A moment hierarchy for spins 1/2 and 3/2 on a 3×4 grid

Sites 1, 4…9, 12 have spin s = 3/2; sites 2, 3, 10, 11 have spin s = 1/2. H = Σ J Sᵢ·Sⱼ over 17 bonds:
J = 2 on 1–2, 1–5, 2–6, 3–4, 3–7, 4–8, 5–6, 5–9, 6–7, 6–10, 7–8, 7–11, 8–12, 9–10, 11–12
J = 1 on 2–3, 10–11
It has 1,048,576 states and 4 site symmetries. Enclose its ground-state energy E₀.

Bounds, including those in the coupled state's steps, are rounded outwards (lower ones down, upper ones up). Gaps and percentages come from the printed bounds.

Luttinger–Tisza. As a matrix, J + diag(μ) ⪰ 0 for μ = 2.9 on {1,4,9,12}, 9.95 on {2,3,10,11}, 6 on {5,8} and 5.79 on {6,7}. Then H + ½Σ μSᵢ² is a sum of squares, and E₀ ≥ −½Σ μ s(s+1) = −½(4×2.9×3.75 + 4×9.95×0.75 + 2×6×3.75 + 2×5.79×3.75) ≥ −80.888. With s² instead, unentangled states have ⟨H⟩ ≥ −44.553.

Or split H into solvable pieces and their symmetry images, and add up the minima. S(A) sums the spins on the sites A:
  0.5 S₂·S(1,3,6) ≥ −0.5×(1/2)×(7/2 + 1) = −1.125; likewise S₃·S(2,4,7), S₁₀·S(6,9,11) and S₁₁·S(7,10,12)
  2 S₅·S(1,6,9) ≥ −2×(3/2)×(9/2 + 1) = −16.5; likewise S₈·S(4,7,12)
  1.5 S₂·S(1,6) ≥ −1.5×(1/2)×(3 + 1) = −3; likewise S₃·S(4,7), S₁₀·S(6,9) and S₁₁·S(7,12)
  2 S₆·S₇ ≥ −2×(3/2)×(3/2 + 1) = −7.5
Pairs in several pieces get their full J: 1.5 + 0.5 = 2 on 1–2, 2–6; 2×0.5 = 1 on 2–3 (and pairs equivalent by symmetry). So E₀ ≥ −4×1.125 − 2×16.5 − 4×3 − 7.5 = −57. Luttinger–Tisza's optimum would make 2 S₅·S(1,6,9) ≈ −22.5, below its minimum.

From above, couple spins of sizes a and b to c (a ⊗ b → c), step by step. In a coupled state Sᵢ acts as gᵢS(A) (projection theorem), with g = 1 at first. Joining A to B adds the energy K times the product S(A)·S(B), where K = Σ J gᵢgⱼ over the bonds between them:
  Align S(2,5) to 2: g = 1/4 for s = 1/2 and 3/4 for s = 3/2.
  Align S(3,8) to 2: g = 1/4 for s = 1/2 and 3/4 for s = 3/2.
  Align S(6,9) to 3: g = 1/2.
  Align S(7,12) to 3: g = 1/2.
  S(7,12) with S₁₁, 3 ⊗ 1/2 → 5/2: product (8.75 − 12 − 0.75)/2 = −2, K = 2×2×(1/2) = 2, energy −4; g scales by (12 − 2)/8.75 = 8/7 and −1/7.
  S(6,9) with S₁₀, 3 ⊗ 1/2 → 5/2: product (8.75 − 12 − 0.75)/2 = −2, K = 2×2×(1/2) = 2, energy −4; g scales by (12 − 2)/8.75 = 8/7 and −1/7.
  S₄ with S(7,11,12), 3/2 ⊗ 5/2 → 4: product (20 − 3.75 − 8.75)/2 = 3.75, K = 0, energy 0; g scales by (3.75 + 3.75)/20 = 3/8 and 5/8.
  S(3,8) with S(4,7,11,12), 2 ⊗ 4 → 2: product (6 − 6 − 20)/2 = −10, K = 2×(1/4)×(3/8) + 2×(1/4)×(5/14) + 2×(3/8)×(3/4) + 2×2×(5/14)×(3/4) = 2, energy −20; g scales by (6 − 10)/6 = −2/3 and 5/3.
  S(2,5) with S(3,4,7,8,11,12), 2 ⊗ 2 → 4: product (20 − 6 − 6)/2 = 4, K = 1×(−1/6)×(1/4) = −1/24, energy −1/6; g scales by 1/2 and 1/2.
  S₁ with S(6,9,10), 3/2 ⊗ 5/2 → 4: product (20 − 3.75 − 8.75)/2 = 3.75, K = 0, energy 0; g scales by (3.75 + 3.75)/20 = 3/8 and 5/8.
  S(1,6,9,10) with S(2,3,4,5,7,8,11,12), 4 ⊗ 4 → 0: product (0 − 20 − 20)/2 = −20, K = 2×(1/8)×(3/8) + 2×(3/8)×(3/8) + 2×(1/8)×(5/14) + 2×2×(5/14)×(3/8) + 2×(25/84)×(5/14) + 1×(−5/56)×(−25/336) = 7647/6272, energy < −24.3845.
So E₀ ≤ −2×4 − 20 − 1/6 − 24.3845 < −52.551, with S = 0.

Matrix-product states of spin 0 keeping 10, 30 and 100 multiplets (0.6 s) certify E₀ ≤ −53.854, −53.8578 and −53.8578. From below, minimize ⟨H⟩ over moments that obey ⟨O†O⟩ ≥ 0 for O in a growing span of operators, and two commutator conditions that any ground state meets. Quadratics are Sᵢ·Sⱼ, Sᵢ×Sⱼ and the symmetric traceless tensors SᵢᵃSⱼᵇ (also with i = j). Gaps are relative to the best trial energy, −53.8578:
  the identity and the 12 spins, which is Luttinger–Tisza with the best μ (22 moments, <0.1 s): E₀ ≥ −80.833, gap 50%
  + quadratics on the 17 bonds (157 moments, <0.1 s): E₀ ≥ −54.905, gap 1.9%
  + quadratics on 39 pairs within distance 2 (432 moments, 0.2 s): E₀ ≥ −54.046, gap 0.35%
  + quadratics on all 66 pairs (555 moments, 0.5 s): E₀ ≥ −53.982, gap 0.23%
  + ⟨[H, Sᵢ·Sⱼ×Sₖ]⟩ = 0 (555 moments, 0.4 s): E₀ ≥ −53.972, gap 0.21%
  + ⟨[O†, [H, O]]⟩ ≥ 0 (555 moments, 2 s): E₀ ≥ −53.929, gap 0.13%
  + Sᵢ(Sⱼ·Sₖ) and Sᵢ·Sⱼ×Sₖ on connected sites (1997 moments, 5 s): E₀ ≥ −53.8653, gap 0.014%
So −4.48878 ≤ E₀/12 ≤ −4.48815. Entanglement gains at least −44.553 + 53.8578 = 9.3048, and the enclosure's width, 0.0075, is 0.081% of that.

The quadratics gain 26.851 in reaching −53.982. That bound falls to −54.988 (4% of the gain lost) without Sᵢ·Sⱼ, falls to −56.497 (9% of the gain lost) without Sᵢ×Sⱼ and barely changes without the tensors.

Uncertified mean ⟨Sᵢ·Sⱼ⟩ in the last relaxation (trial state in brackets), for 29 of the 66 pairs:
  distance 1: −1.04 (−1.04) on 4 pairs like 1–2, −2.81 (−2.81) on 4 pairs like 1–5, −0.22 (−0.22) on 2 pairs like 2–3, −0.88 (−0.88) on 4 pairs like 2–6, −2.51 (−2.51) on 2 pairs like 5–6, −2.75 (−2.75) on 6–7
  distance 2: 0.63 (0.63) on 4 pairs like 1–3
  distance 3: −2.25 (−2.25) on 2 pairs like 1–4
  distance 4: 1.88 (1.88) on 4 pairs like 1–8
  distance 5: −2.24 (−2.24) on 2 pairs like 1–12
The pieces' gap of 5.8% arises as the trial state's unrounded correlations give 0.5 S₂·S(1,3,6) ≈ −1.07 against −1.125, 2 S₅·S(1,6,9) ≈ −16.25 against −16.5, 1.5 S₂·S(1,6) ≈ −2.89 against −3 and 2 S₆·S₇ ≈ −5.5 against −7.5.

With ⟨H⟩ at most the trial energy, quadratics and commutators certify that in any ground state ⟨Sᵢ·Sⱼ⟩, averaged over the 2 pairs like 2–3, is in [−0.24, −0.19], out of [−0.75, 0.25]. Likewise S(S+1) ≤ 0.6, so the total spin is 0. As no loop is frustrated, Lieb–Mattis agrees.